Rydberg blockade on a cuboctahedron with capped triangles, at detuning Δ = 1.5

Among 20 atoms, the blockaded pairs are the path 1–2–…–20, 1–13, 1–14, 2–4, 2–13, 2–14, 2–19, 3–19, 4–6, 4–11, 4–19, 5–11, 6–8, 6–11, 6–20, 7–20, 8–10, 8–15, 8–20, 9–15, 10–12, 10–13, 10–15, 11–13, 14–16, 14–17, 15–17, 17–19, 17–20, 18–20. No such pair may be doubly excited. In units of half the Rabi frequency, H = −Σ σˣᵢ − Δk on the allowed configurations, where k counts excited atoms and Δ = 1.5. Bound the lowest energy E₀.

Bounds, including those on Hψ/ψ, ⟨k⟩ and the cliques' levels, are rounded outwards (lower ones down, upper ones up). Widths come from the printed bounds.

Keeping the blockade only inside the cliques {1}, {2,3,4,19}, {5}, {6,7,8,20}, {9}, {10,11,12,13}, {14,15,16,17}, {18} enlarges the space, which can only lower the energy. Each clique is then a superatom whose drive grows as √size, with lowest level −(1.5 + √(2.25 + 4×4))/2 > −2.887 and −(1.5 + √(2.25 + 4×1))/2 = −2, so E₀ ≥ −4×2.887 − 4×2 = −19.548.

Off-diagonal elements are ≤ 0, so E₀ ≥ min Hψ/ψ for any ψ > 0 (Barta). The N(k) configurations with k excitations leave at most F(k) atoms free to be excited. Take ψ = 1ᵏ. Then Hψ/ψ (last column) is lowest for an excited set that leaves the most free:
k | N | such a set | its free atoms | F | −k − 1.5k − F ≥
0 | 1 | {} | {1…20} | 20 | −20
1 | 20 | {1} | {3…12,15…20} | 16 | −18.5
2 | 142 | {1,3} | {5…12,15,16,17,18,20} | 13 | −18
3 | 448 | {1,3,5} | {7,8,9,10,12,15,16,17,18,20} | 10 | −17.5
4 | 659 | {1,3,5,12} | {7,8,9,15,16,17,18,20} | 8 | −18
5 | 448 | {1,3,5,7,12} | {9,15,16,17,18} | 5 | −17.5
6 | 142 | {1,3,5,7,9,12} | {16,17,18} | 3 | −18
7 | 20 | {1,3,5,7,9,12,16} | {18} | 1 | −18.5
8 | 1 | {1,3,5,7,9,12,16,18} | {} | 0 | −20
So this ψ gives E₀ ≥ −20.00. From above, ψ = 2.2ᵏ weights the rows by N×4.84ᵏ, mostly k = 3 (1.02%), k = 4 (7.27%), k = 5 (23.91%), k = 6 (36.68%), k = 7 (25.00%) and k = 8 (6.05%). The unrounded weights give ⟨k⟩ ≥ 5.953, so E₀ ≤ −(1.5 + 2/2.2)⟨k⟩ ≤ −14.34.

Now let ψ be any function of k. Barta gives E₀ ≥ −17.93 if every ratio r(k) = ψ(k+1)/ψ(k) has F(k)r(k) ≤ 17.93 − 1.5k − k/r(k−1). Rounding each down:
  r(0) = 17.93/20 → 0.8965
  r(1) = (17.93 − 1.5 − 1/0.8965)/16 → 0.9571
  r(2) = (17.93 − 3 − 2/0.9571)/13 → 0.9877
  r(3) = (17.93 − 4.5 − 3/0.9877)/10 → 1.0392
  r(4) = (17.93 − 6 − 4/1.0392)/8 → 1.0101
  r(5) = (17.93 − 7.5 − 5/1.0101)/5 → 1.0959
  r(6) = (17.93 − 9 − 6/1.0959)/3 → 1.1516
  r(7) = (17.93 − 10.5 − 7/1.1516)/1 → 1.3515
and finally 17.93 − 12 − 8/1.3515 ≈ 0.011 ≥ 0. This is a tridiagonal eigenproblem with squared off-diagonals (k+1)F(k) = 20, 32, 39, 40, 40, 30, 21, 8. Rayleigh's upper bound replaces F(k) by its mean (k+1)N(k+1)/N(k), giving 20, 2²×142/20 ≈ 28.4, 3²×448/142 ≈ 28.4, 4²×659/448 ≈ 23.5, 5²×448/659 ≈ 17.0, 6²×142/448 ≈ 11.4, 7²×20/142 ≈ 6.90, 8²×1/20 ≈ 3.20.

Or each excited atom brings its own factor:
atoms | neighbours | factor | true occupation ≈
1, 3, 5, 7, 9, 12, 16, 18 | 1: {2,13,14} | 1.59 | 0.74
2, 4, 6, 8, 10, 11, 13, 14, 15, 17, 19, 20 | 2: {1,3,4,13,14,19} | 0.36 | 0.01
Of the 1881 configurations, none is worse than the first of these three:
  {2,6,10,17} excited, none free: −6 − 4/0.36 ≥ −17.112
  {1,3,6,10,17} excited, none free: −7.5 − 2/1.59 − 3/0.36 ≥ −17.092
  {1,3,5,7,10,17} excited, none free: −9 − 4/1.59 − 2/0.36 ≥ −17.072
So E₀ ≥ −17.112, against −20.00 with one factor.

Barta's and Rayleigh's bounds, each optimized separately, with parameters counted after symmetry and widths relative to the 4.231 that driving provably gains below −12:
  ψ(k), from the two tridiagonal eigenvalues (8 parameters): [−17.9294, −14.5397], 80%
  a factor per excited atom (2 parameters): [−17.0416, −16.2194], 19%
  × a function of k (9 parameters): [−16.4297, −16.2243], 4.9%
  × a factor per free atom (10 parameters): [−16.3042, −16.2306], 1.7%
  × second-neighbour pair factors (13 parameters): [−16.2394, −16.2310], 0.20%
  eigenvector (all 1881 configurations): [−16.2311, −16.2310]

Eigenvectors also give E₀ ≥ −14.7797 at Δ = 1.25 and −17.7846 at 1.75. By concavity in Δ, the ground state's ⟨k⟩ lies between 4(16.231 − 14.7797) = 5.8052 and 4(17.7846 − 16.231) = 6.2144.